Delsarte–Yudin bounds for 55 particles on the sphere S³ with the Riesz repulsion 1/r⁶

N = 55 classical particles lie on the unit sphere in ℝ⁴, and r is the chord between two. The energy E sums 1/r⁶ over all 1485 pairs, and E₀ is its minimum.

Bounds are rounded outwards (lower ones down, upper ones up). Gaps come from the printed bounds, and shares of the gap are rounded so that they add up.

With t = x·y = 1 − r²/2, a pair has f(t) = 1/(2 − 2t)³. The zonal polynomials of S³ are P₁ = t, P₂ = (4t² − 1)/3, P₃ = 2t³ − t, P₄ = (16t⁴ − 12t² + 1)/5, P₅ = (16t⁵ − 16t³ + 3t)/3, P₆ = (64t⁶ − 80t⁴ + 24t² − 1)/7, P₇ = 16t⁷ − 24t⁵ + 10t³ − t, … By the addition theorem, each structure factor S_k = 1 + (2/55) Σ_pairs P_k(t) is a sum of squares. For h = Σ c_k P_k,
E = 1512.5 c₀ − 27.5 h(1) + Σ_pairs (f − h) + 27.5 Σ_(k≥1) c_k S_k,
so E₀ ≥ 1512.5 c₀ − 27.5 h(1) if h ≤ f and c₁, c₂, … ≥ 0.

Where should h touch f? The uniform moments are ⟨t^j⟩ = 0, 1/4, 0, 1/8, 0, 5/64, 0, 7/128, … If S₁ to S_m vanished, a particle's 54 partners would have Σ t^j = 55⟨t^j⟩ − 1 = −1, 51/4, −1, 47/8, −1, 211/64, −1, 257/128, … up to j = m. Rule m, the Gauss or Radau quadrature for these sums, puts w partners at each root t of a polynomial. As f's derivatives are nonnegative, its Hermite interpolant there is an h ≤ f. Each has c_k ≥ 0, and proves E₀ ≥ 27.5 Σ w f. The last column is the rule's own 1 + Σ w P_(m+1)(t), which no real configuration can make negative. All entries are calculated from the unrounded t and w.
m | polynomial | t (w) | f(t) | lower bound | S_(m+1)
1 | 54t + 1 | −0.019 (54) | 0.1183 | 175 | −17
2 | (t + 1)(212t − 47) | −1 (10.62), 0.222 (43.38) | 0.01563, 0.2651 | 320 | −18
3 | 200t² + 12t − 47 | −0.516 (26.36), 0.456 (27.64) | 0.03590, 0.7751 | 615 | −9.0
4 | (t + 1)(282t² − 70t − 47) | −1 (3.7), −0.303 (29.31), 0.551 (21) | 0.01563, 0.05656, 1.379 | 843 | −9.1
5 | 82t³ + 12t² − 37t − 2 | −0.723 (12.68), −0.053 (26.13), 0.631 (15.18) | 0.02442, 0.1069, 2.479 | 1120 | −4.8
6 | (t + 1)(112t³ − 18t² − 42t + 3) | −1 (1.62), −0.574 (16.45), 0.070 (23.25), 0.664 (12.68) | 0.01563, 0.03206, 0.1555, 3.308 | 1268 | −3.7
7 | 80t⁴ + 32t³ − 48t² − 12t + 3 | −0.839 (5.99), −0.406 (16.91), 0.161 (19.87), 0.683 (11.24) | 0.02011, 0.04501, 0.2120, 3.915 | 1349.9 | 0
The rule for m = 8 is the same. Rule 7 has S₉ = 6.6, S₁₀ = 2.2, S₁₁ = −3.1, S₁₂ = 0.82, S₁₃ = 0.91.

For an explicit h of degree 6, round the nodes to −1, −0.55, −0.55, 0.05, 0.05, 0.65, 0.65 (doubled where h is tangent). Calculated unrounded and shown to 4 decimals, f's divided differences are
order 0: 0.0156, 0.0336, 0.0336, 0.1458, 0.1458, 2.9155, 2.9155
order 1: 0.0399, 0.065, 0.187, 0.4604, 4.6161, 24.9896
order 2: 0.0558, 0.2035, 0.4556, 6.9262, 33.9558
order 3: 0.1407, 0.4202, 5.3921, 45.0494
order 4: 0.2663, 4.1433, 33.0477
order 5: 2.3497, 24.0871
order 6: 13.1742
h = 0.0156 + 0.0399(t + 1) + 0.0558(t + 1)(t + 0.55) + 0.1407(t + 1)(t + 0.55)² + 0.2663(t + 1)(t + 0.55)²(t − 0.05) + 2.3497(t + 1)(t + 0.55)²(t − 0.05)² + 13.1742(t + 1)(t + 0.55)²(t − 0.05)²(t − 0.65)
= 0.12 + 0.5616t − 0.6965t² − 4.532t³ + 3.5824t⁴ + 20.1348t⁵ + 13.1742t⁶
= 1.4229 + 4.5877 P₁ + 7.0506 P₂ + 7.8014 P₃ + 6.2656 P₄ + 3.7753 P₅ + 1.4409 P₆.
Here f − h = (t + 1)(t + 0.55)²(t − 0.05)²(t − 0.65)² f⁽⁷⁾(ξ)/5040 ≥ 0, h(1) = 32.344 and E₀ ≥ 1262.

Rule 7 violates S₁₁ ≥ 0. Linear programs go further, with h ≤ f proved in interval arithmetic.
degree | k > 7 held at S_k ≈ 0 | nearest shells t (w) with w ≥ 0.01, uncertified | lower bound | next S_k ≤ −0.002 (k ≤ 24) | seconds
11 | 11 | −0.263 (11.42), 0.191 (17.98), 0.686 (10.95) | 1362.7 | S₁₂ = −1.5 | 0.05
12 | 11, 12 | −0.161 (8.66), 0.203 (16.76), 0.687 (10.88) | 1364.7 | S₁₃ = −1.6 | 0.05
13 | 11, 12, 13 | 0.006 (9.83), 0.249 (12.26), 0.689 (10.65) | 1372.6 | S₂₁ = −0.034 | 0.06
21 | 11, 12, 13, 21 | 0.002 (9.77), 0.248 (12.38), 0.689 (10.65) | 1372.6 | – | 0.06

The best of 1000 numerical descents has, numerically, 29 kinds of site, with t from −0.966 to 0.745. Its verified energy gives 1372.6 ≤ E₀ ≤ 1419.1. Relative to the upper bound, the gap is 88% at degree 1, 77% at 2, 57% at 3, 41% at 4, 21% at 5, 11% at 6, 4.9% at 7, 4.0% at 11, 3.8% at 12, 3.3% at 13 and 3.3% at 21.

Of the remaining gap of 46.5, Σ (f − h) supplies 71.1% (all shares are uncertified, and from unrounded values). Here the trial's pairs are assigned to the relaxed optimum's nearest shell in t:
r | partners, relaxed | partners, trial | share of gap
0.789 | 10.7 | 10.87 | 55.6%
1.226 | 12.4 | 12.4 | 8.7%
1.413 | 9.77 | 9.42 | 0.4%
1.610 | 0.068 | 3.96 | under 0.1%
1.670 | 12.3 | 7.56 | 0.1%
1.811 | 4.90 | 5.78 | 0.7%
1.937 | 3.92 | 4 | 5.6%
The S_k supply 28.9%, with 2.7% from those that the next table leaves out. Forbidding P_k at degree 21 adds the last column to the relative gap. A 0 means zero within the solvers' tolerance.
k | c_k | relaxed S_k | trial S_k | share of gap | loss
1 | 5.97 | 0 | 1.8×10⁻⁵ | under 0.1% | 93%
2 | 9.61 | 0 | 0.00050 | 0.3% | 81%
5 | 7.37 | 0 | 0.0077 | 3.3% | 33%
6 | 3.90 | 0 | 0.0077 | 1.8% | 16%
7 | 1.56 | 0 | 0.029 | 2.7% | 5.8%
8 | 0 | 1.1 | 1.7 | 0% | 0
9 | 0 | 4.6 | 3.9 | 0% | 0
10 | 0 | 1.5 | 1.0 | 0% | 0
11 | 0.437 | 0 | 0.31 | 8.0% | 1.1%
12 | 0.237 | 0 | 0.39 | 5.5% | 0.69%
13 | 0.221 | 0 | 0.35 | 4.6% | 0.48%

No slack term can exceed the gap, so a ground state has every r ≥ 0.49 (by interval bounds on the last f − h; the trial's least is 0.714) and S₁ ≤ 46.5/(27.5c₁) ≤ 0.29, or |Σx| ≤ 4.0.